Delsarte–Yudin and Cohn–Woo three-point bounds for 27 axes on ℝP⁵ with the Coulomb repulsion 1/r

N = 27 undirected axes in ℝ⁶ act as classical particles. Two at an angle θ have the distance r = sin θ. The energy E sums 1/r over all 351 pairs, and E₀ is its minimum.

Bounds are rounded outwards (lower ones down, upper ones up). The percentages that pairs and triples leave or close come from the printed bounds.

With t = cos²θ, a pair has f(t) = 1/(1 − t)^(1/2). The zonal polynomials of ℝP⁵ are P₁ = (6t − 1)/5, P₂ = (80t² − 48t + 3)/35, P₃ = (112t³ − 120t² + 30t − 1)/21, P₄ = (2304t⁴ − 3584t³ + 1680t² − 240t + 5)/165, … By the addition theorem, each structure factor S_k = 1 + (2/27) Σ_pairs P_k(t) is a sum of squares. For h = Σ c_k P_k,
E = 364.5 c₀ − 13.5 h(1) + Σ_pairs (f − h) + 13.5 Σ_(k≥1) c_k S_k,
so E₀ ≥ 364.5 c₀ − 13.5 h(1) if h ≤ f and c₁, c₂, … ≥ 0.

Where should h touch f? The uniform moments are ⟨t^j⟩ = 1/6, 1/16, 1/32, … If S₁ to S_m vanished, a particle's 26 partners would have Σ t^j = 27⟨t^j⟩ − 1 = 7/2, 11/16, −5/32, … up to j = m. Rule m, the Gauss or Radau quadrature for these sums, puts w partners at each root t of a polynomial. As f's derivatives are nonnegative, its Hermite interpolant there is an h ≤ f. Each has c_k ≥ 0, and proves E₀ ≥ 13.5 Σ w f. The last column is the rule's own 1 + Σ w P_(m+1)(t), which no real configuration can make negative. All entries are calculated from the unrounded t and w.
m | polynomial | t (w) | f(t) | lower bound | S_(m+1)
1 | 52t − 7 | 0.135 (26) | 1.075 | 377.31 | −0.49
2 | t(56t − 11) | 0 (8.18), 0.196 (17.82) | 1.000, 1.116 | 378.7942 | 1.6
At m = 3, 160t² + 184t − 29 has a root outside (0, 1). Rule 2 has S₄ = 1.1, S₅ = 0.51, S₆ = 1.5, S₇ = 0.77, S₈ = 1.0, and nothing negative up to k = 14, so by duality those degrees add nothing.

For an explicit h of degree 2, round the nodes to 0, 0.2, 0.2 (doubled where h is tangent). Calculated unrounded and shown to 6 decimals, f's divided differences are
order 0: 1, 1.118034, 1.118034
order 1: 0.59017, 0.698771
order 2: 0.543006
h = 1 + 0.59017t + 0.543006t(t − 0.2)
= 1 + 0.481569t + 0.543006t²
= 1.114199 + 0.67281 P₁ + 0.237565 P₂.
Here f − h = t(t − 0.2)² f⁽³⁾(ξ)/6 ≥ 0, h(1) = 2.0246 and E₀ ≥ 378.793.

Could real particles follow rule 2? Call its shells A, B. The polynomials ℓ_a = Σ ℓ_ak P_k that are 1 on shell a and 0 on the others are 0.1515 − 4.2424 P₁, 0.8485 + 4.2424 P₁. Sums of their products would be uniform averages, so a pair in shell c, at t, would carry 27 Σ ℓ_ak ℓ_bk P_k(t)/n_k − ℓ_a(1)δ_bc − ℓ_b(1)δ_ac triangles with the other sides a and b, where n_k = 1, 20 counts harmonics. The table uses the unrounded t and ℓ.
ab on c | Gram determinant (best signs) | count
AA on A | 1 | 3.942
AB on A | 0.804 | 3.24
BB on A | 0.607 | 14.579
AA on B | 0.804 | 1.488
AB on B | 0.607 | 6.694
BB on B | 0.585 | 10.124
The counts aren't all integers.

For three distinct particles x, y, z let u = x·y, v = x·z, p = y·z − uv and q = (1 − u²)(1 − v²). The zonal polynomials of the azimuths about x become Q₀ = 1, Q₁ = p, Q₂ = (5p² − q)/4, Q₃ = (7p³ − 3pq)/4, Q₄ = (21p⁴ − 14p²q + q²)/8, Q₅ = (33p⁵ − 30p³q + 5pq²)/8, … Averaged over triples, for i, j of the parity of k, M_k[i, j] = 25⟨u^i v^j Q_k⟩ + ⟨u^(i+j) (1 − u²)^k⟩ is positive semidefinite, by the same addition theorem, and the Gram determinant requires q ≥ p². A semidefinite program adds this up to total degree D, and interval arithmetic verifies its bound (D = 20 lost precision and is left out).
D | moments | nearest shells t (w) with w > 0.06, uncertified | lower bound | seconds
8 | 14 | 0 (8.2), 0.2 (17.8) | no gain | 0.3
12 | 33 | 0 (8.2), 0.2 (17.8) | no gain | 0.2
16 | 63 | 0 (8.2), 0.2 (17.8) | no gain | 0.8

The best of 1000 numerical descents has, numerically, the same distances around every particle. Its pairs lie at t = 0 (×81), 0.021 (×27), 0.126 (×27), 0.184 (×162), 1/4 (×54), where f = 1.000, 1.011, 1.070, 1.107, 1.155 (at the unrounded t). Its verified energy gives 378.7942 ≤ E₀ ≤ 378.8412. Random positions average 397.25, so the correlation energy (the amount that the upper bound saves) is 18.41. Pairs alone leave 0.26% of the correlation energy. Triples close 0% of that at D = 8, 0% at D = 12 and 0% at D = 16, leaving 0.26%.